Masses 1, 4 and 4 with charges 1, 3 and 3 in a 3D trap, at coupling 0.2

In the 3D continuum (ħ = 1), with no exchange symmetry imposed,
H = p₁²/2 + p₂²/8 + p₃²/8 + r₁²/2 + 3r₂²/2 + 3r₃²/2 + 0.6/r₁₂ + 0.6/r₁₃ + 1.8/r₂₃.
Bound the lowest energy E.

Final and intermediate bounds are rounded outwards (lower ones down, upper ones up), with their coefficients rounded in the safe direction. Gaps come from the printed bounds.

1. No repulsion. Dropping the positive repulsion leaves independent oscillators, so E ≥ (3/2)(1 + √3/2 + √3/2) ≥ 4.098.

2. Tangents. By convexity in r², g/r ≥ 3g/(2d) − gr²/(2d³):
d = 1.6: 0.6/r₁₂ ≥ 0.5625 − 0.147r₁₂²/2
d = 1.6: 0.6/r₁₃ ≥ 0.5625 − 0.147r₁₃²/2
d = 1.2: 1.8/r₂₃ ≥ 2.25 − 1.042r₂₃²/2
The potential is then at least 3.375 + Σ Kᵢⱼrᵢ·rⱼ/2, with K = [0.706, 0.147, 0.147; 0.147, 1.811, 1.042; 0.147, 1.042, 1.811].

3. A sum of squares. For symmetric B and the mass matrix M, Σ ‖(∇ⱼ + (Br)ⱼ)ψ‖²/(2mⱼ) ≥ 0 says that the kinetic energy plus r·BM⁻¹Br/2 is at least (3/2)Σ Bᵢᵢ/mᵢ. B = [0.83, 0.09, 0.09; 0.09, 2.55, 0.81; 0.09, 0.81, 2.55] leaves
K − BM⁻¹B = [0.01305, −0.0033, −0.0033; −0.0033, 0.01325, 0.00115; −0.0033, 0.00115, 0.01325],
which is diagonally dominant, hence nonnegative. Dropping it, E ≥ 3.375 + (3/2)(0.83 + 2.55/4 + 2.55/4) ≥ 6.532.

4. A Gaussian trial state. In exp(−r·Cr/20), ⟨pᵢ²⟩ = 0.15Cᵢᵢ, and each Cartesian component has the covariance 5C⁻¹. A component of rᵢⱼ has the variance σ² = 5(C⁻¹ᵢᵢ + C⁻¹ⱼⱼ − 2C⁻¹ᵢⱼ), and ⟨1/rᵢⱼ⟩ = √(2/π)/σ. Take C = [8, 1, 1; 1, 25, 8; 1, 8, 25], whose leading minors are 8, 199, 4454, with C⁻¹ = [561, −17, −17; −17, 199, −63; −17, −63, 199]/4454.
Kinetic energy: 0.075(8 + 25/4 + 25/4) = 1.5375
Trap: (15/2)(561 + 3·199 + 3·199)/4454 ≤ 2.9553
Repulsion: √(1781.6/π)·(0.6/√794 + 0.6/√794 + 1.8/√524) ≤ 2.8868
So E ≤ 1.5375 + 2.9553 + 2.8868 ≤ 7.380.

Result: 6.532 ≤ E ≤ 7.380. The gap is 25.8% of the trial energy's rise above step 1, 3.282.

Second case. With no exchange symmetry imposed,
H = p₁²/2 + p₂²/8 + p₃²/8 + r₁²/2 + 3r₂²/2 + 3r₃²/2 + 1.5/r₁₂ + 1.5/r₁₃ + 4.5/r₂₃.

1. No repulsion. As in the last case.

2. Tangents. By convexity in r², g/r ≥ 3g/(2d) − gr²/(2d³):
d = 1.8: 1.5/r₁₂ ≥ 1.25 − 0.258r₁₂²/2
d = 2: 1.5/r₁₃ ≥ 1.125 − 0.188r₁₃²/2
d = 1.6: 4.5/r₂₃ ≥ 4.2187 − 1.099r₂₃²/2
The potential is then at least 6.5937 + Σ Kᵢⱼrᵢ·rⱼ/2, with K = [0.554, 0.258, 0.188; 0.258, 1.643, 1.099; 0.188, 1.099, 1.713].

3. A sum of squares. B = [0.73, 0.18, 0.11; 0.18, 2.36, 0.9; 0.11, 0.9, 2.44] leaves
K − BM⁻¹B = [0.009975, −0.00435, 0.0001; −0.00435, 0.0157, −0.0008; 0.0001, −0.0008, 0.01],
which is diagonally dominant, hence nonnegative. Dropping it, E ≥ 6.5937 + (3/2)(0.73 + 2.36/4 + 2.44/4) ≥ 9.488.

4. A Gaussian trial state. Take C = [6, 2, 2; 2, 21, 11; 2, 11, 21], whose leading minors are 6, 122, 1840, with C⁻¹ = [320, −20, −20; −20, 122, −62; −20, −62, 122]/1840.
Kinetic energy: 0.075(6 + 21/4 + 21/4) = 1.2375
Trap: (15/2)(320 + 3·122 + 3·122)/1840 ≤ 4.2881
Repulsion: √(736/π)·(1.5/√482 + 1.5/√482 + 4.5/√368) ≤ 5.6820
So E ≤ 1.2375 + 4.2881 + 5.6820 ≤ 11.208.

Result: 9.488 ≤ E ≤ 11.208. The gap is 24.2% of the trial energy's rise above step 1, 7.11.

Third case. With no exchange symmetry imposed,
H = p₁²/2 + p₂²/8 + p₃²/8 + r₁²/2 + 3r₂²/2 + 3r₃²/2 + 3/r₁₂ + 3/r₁₃ + 9/r₂₃.

1. No repulsion. Dropping the positive repulsion leaves independent oscillators, so E ≥ (3/2)(1 + √3/2 + √3/2) ≥ 4.09.

2. Tangents. By convexity in r², g/r ≥ 3g/(2d) − gr²/(2d³):
d = 2: 3/r₁₂ ≥ 2.25 − 0.375r₁₂²/2
d = 2.1: 3/r₁₃ ≥ 2.142 − 0.324r₁₃²/2
d = 1.93: 9/r₂₃ ≥ 6.994 − 1.252r₂₃²/2
The potential is then at least 11.386 + Σ Kᵢⱼrᵢ·rⱼ/2, with K = [0.301, 0.375, 0.324; 0.375, 1.373, 1.252; 0.324, 1.252, 1.424].

3. A sum of squares. B = [0.51, 0.31, 0.23; 0.31, 1.9, 1.21; 0.23, 1.21, 2] leaves
K − BM⁻¹B = [0.00365, 0.000075, −0.002075; 0.000075, 0.008375, 0.00095; −0.002075, 0.00095, 0.005075],
which is diagonally dominant, hence nonnegative. Dropping it, E ≥ 11.386 + (3/2)(0.51 + 1.9/4 + 2/4) ≥ 13.61.

4. A Gaussian trial state. Take C = [5, 3, 3; 3, 19, 13; 3, 13, 19], whose leading minors are 5, 86, 852, with C⁻¹ = [192, −18, −18; −18, 86, −56; −18, −56, 86]/852.
Kinetic energy: 0.075(5 + 19/4 + 19/4) ≤ 1.088
Trap: (15/2)(192 + 3·86 + 3·86)/852 ≤ 6.233
Repulsion: √(340.8/π)·(3/√314 + 3/√314 + 9/√284) ≤ 9.089
So E ≤ 1.088 + 6.233 + 9.089 = 16.41.

Result: 13.61 ≤ E ≤ 16.41. The gap is 22.7% of the trial energy's rise above step 1, 12.32.